Quantum energy of scalar vibrations on the bilayer kagome lattice with two types of bond at T = 1/2

The infinite bilayer kagome lattice has sites A to F in each cell (r₁,r₂). With a bare letter meaning cell 0, the bonds of type 1 are the translates of A–C, A–C(−1,0), A–E, A–E(0,−1), B–D, B–D(−1,0), B–F, B–F(0,−1), C–E, C–E(1,−1), D–F and D–F(1,−1); those of type 2 are the translates of A–B, C–D and E–F. Each site has one displacement u, with mass 4 on A and 1 on B, C, D, E, F. Bonds have energy ½κ(u − u′)², with κ = 2 on type 1 and 1 on type 2. With ħ and Boltzmann's constant 1, bound W, the excess of the quantum over the classical mean energy per mode.

Bounds are rounded outwards (lower ones down, upper ones up), and the gaps between them come from the printed numbers.

W is the mean of g = T(y coth y − 1), y = √x, over the eigenvalues x = ω² of D, the matrix of force constants with each row divided by the mass of its site. As a sum of 2Tx/(x + ν²) over Matsubara frequencies ν, g(x) has derivatives of alternating sign. The largest absolute row sum of D is 18, so x ≤ 18.

Site A has four springs of 2 to mass 1 and one spring of 1 to mass 1, so Dᵢᵢ = 9/4 and (D²)ᵢᵢ = (9/4)² + 4×1 + 1/4 = 149/16.
Site B has four springs of 2 to mass 1 and one spring of 1 to mass 4, so Dᵢᵢ = 9 and (D²)ᵢᵢ = 9² + 4×4 + 1/4 = 389/4.
Each of the two sites C and E has two springs of 2 to mass 4, two springs of 2 to mass 1 and one spring of 1 to mass 1, so Dᵢᵢ = 9 and (D²)ᵢᵢ = 9² + 2×1 + 2×4 + 1 = 92.
Each of the two sites D and F has four springs of 2 to mass 1 and one spring of 1 to mass 1, so Dᵢᵢ = 9 and (D²)ᵢᵢ = 9² + 4×4 + 1 = 98.

For k = 0, 1, …, the moments mₖ = ⟨xᵏ⟩ begin 1, 63/8, 2595/32, 117671/128, 5599067/512, 274461183/2048. The means of (18 − x)xᵏ begin 81/8, 1941/32, 69169/128, 2873245/512, 128671641/2048.

A Gauss, Radau or Lobatto rule replaces the spectrum by a few weighted nodes with the same moments up to order K, fixing none, one or both ends of x's range as nodes. The others are the roots of a polynomial that is orthogonal under the weight which vanishes at those ends. The rule integrates a Hermite interpolant of g, whose remainder has one sign, so rules with a node at 0 give lower bounds and the others upper bounds.
K = 1: Lobatto gives (9/16) g(0) + (7/16) g(18), so W ≥ 0.709.
   Gauss gives g(63/8), so W ≤ 0.914.
K = 2: Radau gives (407/1730) g(0) + 0.7647 g(865/84), so W ≥ 0.848.
   Radau gives 0.8431 g(647/108) + (407/2594) g(18) ≈ 0.626 + 0.255, so W ≤ 0.881.
K = 3: Lobatto gives 0.1843 g(0) + 0.7489 g(8.909) + 0.06683 g(18) ≈ 0 + 0.7489 + 0.1084, so W ≥ 0.8573.
   Gauss, from the roots of 4884x² − 71857x + 169812, gives 0.441045 g(2.95783) + 0.558955 g(11.7549) ≈ 0.18388 + 0.68074, so W ≤ 0.8647.
K = 4: Radau, from the roots of 169812x² − 2961561x + 10673666, gives 0.1051 g(0) + 0.4376 g(5.089) + 0.4573 g(12.35) ≈ 0 + 0.2857 + 0.5763, so W ≥ 0.8620.
   Radau, from the roots of 917604x² − 12309477x + 24769312, gives 0.38094 g(2.4653) + 0.596734 g(10.9495) + 0.02233 g(18) ≈ 0.13564 + 0.69157 + 0.03622, so W ≤ 0.8635.
K = 5: Lobatto, from the roots of x² − 16.0897724x + 50.8246027, gives 0.08639 g(0) + 0.394408 g(4.31721) + 0.5095693 g(11.77257) + 0.009629 g(18) ≈ 0 + 0.225596 + 0.621243 + 0.015620, so W ≥ 0.86245.
   Gauss, from the roots of 4488260x³ − 99318269x² + 591697952x − 731608952, gives 0.26630 g(1.6685) + 0.38108 g(7.5922) + 0.352619 g(12.8677) ≈ 0.06694 + 0.33874 + 0.45711, so W ≤ 0.86279.

Gaps are relative to the last row's midpoint, W ≈ 0.863.
K | W ≥ | W ≤ | gap/W
6 | 0.862686 | 0.862744 | 0.0067%
7 | 0.862702 | 0.862717 | 0.0017%
8 | 0.8627117 | 0.8627145 | 0.00032%
9 | 0.86271237 | 0.86271298 | 7.1×10⁻⁵%
These rules and 20 exact moments took 0.1 s. The Wigner–Kirkwood series begins with about 1.3125 − 0.90104 + 0.97281 − 1.1572 ≈ 0.2271, with growing terms from the second on. Over a range of T, K = 8 gives:
T | W ≥ | W ≤
2 | 0.314930 | 0.314931
1 | 0.567106 | 0.567107
1/2 | 0.862711 | 0.862715
1/4 | 1.08009 | 1.08042
1/8 | 1.2005 | 1.2027

The derivatives of √x and ln x alternate too, so the K = 9 rules put the zero-point energy per mode at 1.3230 ≤ ⟨ω⟩/2 ≤ 1.3273. For the classical free energy T⟨ln(ω/T)⟩ they give only the upper bound 0.7944, since the lower rule has a node at ω = 0.